31 particles with the Coulomb repulsion 1/r in a periodic 2D cell

31 identical classical particles lie in a periodic cell of area 31, which is a 1 : 2 rectangle. They and their images interact by v(r) = 1/r, in a uniform neutralizing background. Enclose e₀, the least value of the energy per particle e.

Bounds, including those on the frustration, are rounded outwards (lower ones down, upper ones up) after allowing for numerical error, which can move even a round value. Gaps come from the printed bounds.

The edges are 3.937, 7.874, and the wave exp(2πik·x) with indices (n₁ n₂) has k² = q/62, where q = 4n₁² + n₂². Take Ewald's split v = s + w with s = erfc(√π r)/r, and let a hat denote the Fourier transform. Then e = b + ½ Σ s(r) + ½ Σ m ŵ(k). The first sum is over a particle's partners and images, averaged over particles, and the second over k ≠ 0, with m = |Σ exp(2πik·x)|²/961. The constant is b = [−ŝ(0) − w(0)]/2 = −2. Both sums are nonnegative, so e₀ ≥ −2.0001.

A Bravais lattice fits if its reciprocal basis has integer indices with determinant ±31. The best found are:
basis | q | first three r (partners) | ½ Σ s | ½ Σ m ŵ | e, at most
(4 1) (1 8) | 65, 68 | 1.024 (2), 1.047 (2), 1.171 (2) | 0.021164 | 0.021164 | −1.95767
(3 5) (2 −7) | 61, 65 | 0.992 (2), 1.024 (2), 1.295 (2) | 0.02402 | 0.02402 | −1.95196
(1 7) (4 −3) | 53, 73 | 0.925 (2), 1.085 (2), 1.368 (2) | 0.02875 | 0.02875 | −1.9425
(3 −4) (1 9) | 52, 85 | 0.916 (2), 1.171 (2), 1.198 (2) | 0.0288 | 0.0288 | −1.9424
None of 304 numerical descents beats the first.

Following Delsarte and Yudin, move a function g(x) = Σ g_k cos(2πk·x)/31 from the first sum to the second. Both stay nonnegative if g lies below s summed over images and g_k ≥ −ŵ(k), and the bound rises by [g₀ − g(0)]/2. Linear programs find g, and Taylor bounds on boxes prove the inequality. Gaps are relative to the 0.0423 between b and the upper bound. Unused waves have g_k = 0, so their ½ Σ m ŵ is dropped, which is listed for the best trial on the same scale. The relaxed (dual) optimum can give an unused wave an impossible m ≤ −0.002, and the first with k² < 5.5 is named.
q up to | waves | lower bound | gap | dropped | violated | seconds
20 | 36 | −1.9950 | 88% | 50% | m(0 5) = −0.13 | 0.2
41 | 70 | −1.9832 | 60% | 50% | m(3 3) = −0.45 | 0.3
68 | 112 | −1.9766 | 45% | 6.8% | m(3 7) = −0.14 | 0.4
137 | 216 | −1.96041 | 6.5% | under 0.1% | m(4 9) = −0.15 | 0.5
208 | 334 | −1.95997 | 5.4% | under 0.1% | m(7 5) = −0.016 | 1.3
305 | 482 | −1.95996 | 5.4% | under 0.1% | m(6 13) = −0.024 | 0.97
So −1.95996 ≤ e₀ ≤ −1.95767.

Some waves of the best certificate, with m averaged over those related by symmetry (uncertified; 0 means zero within the solvers' tolerance):
indices | number | q | k | ŵ | ŵ + g_k | m, relaxed | m, trial
(0 1) | 2 | 1 | 0.127 | 5.91 | 5.97 | 0 | 0
(0 2) | 2 | 4 | 0.254 | 2.06 | 2.11 | 0 | 0
(1 0) | 2 | 4 | 0.254 | 2.06 | 2.11 | 0 | 0
(2 6) | 4 | 52 | 0.916 | 0.0237 | 0.00801 | 0 | 0
(3 4) | 4 | 52 | 0.916 | 0.0237 | 0.00759 | 0 | 0
(1 7) | 4 | 53 | 0.925 | 0.0221 | 0.00785 | 0 | 0
(3 5) | 4 | 61 | 0.992 | 0.0130 | 0.0013 | 0 | 0
(0 8) | 2 | 64 | 1.016 | 0.0107 | 0 | 0.0058 | 0
(4 0) | 2 | 64 | 1.016 | 0.0107 | 0 | 0.025 | 0
(2 7) | 4 | 65 | 1.024 | 0.0100 | 0 | 0.00042 | 0
(4 1) | 4 | 65 | 1.024 | 0.0100 | 8.5×10⁻⁶ | 0 | 0.50
(1 8) | 4 | 68 | 1.047 | 0.00827 | 0 | 0.32 | 0.50
(4 2) | 4 | 68 | 1.047 | 0.00827 | 0 | 0.29 | 0
(3 6) | 4 | 72 | 1.078 | 0.00641 | 0 | 0.45 | 0
(4 3) | 4 | 73 | 1.085 | 0.00602 | 0 | 0.19 | 0
(2 8) | 4 | 80 | 1.136 | 0.00388 | 0 | 0.075 | 0
(4 4) | 4 | 80 | 1.136 | 0.00388 | 0 | 0.036 | 0
(0 9) | 2 | 81 | 1.143 | 0.00365 | 0 | 0.041 | 0
(1 9) | 4 | 85 | 1.171 | 0.00285 | 0 | 0.12 | 0
(3 7) | 4 | 85 | 1.171 | 0.00285 | 2.6×10⁻⁵ | 0 | 0.50
(5 9) | 4 | 181 | 1.709 | 1.08×10⁻⁵ | 0.00014 | 0 | 0.50
Over all waves, and from unrounded values, the trial's ½ Σ (ŵ + g_k) m is 11% of the gap, with 6% from (5 9), and its pairs' s − g is the rest.

The infinite triangular crystal has e = −1.960516. This cell provably frustrates it, by between 0.00055 and 0.0029 per particle.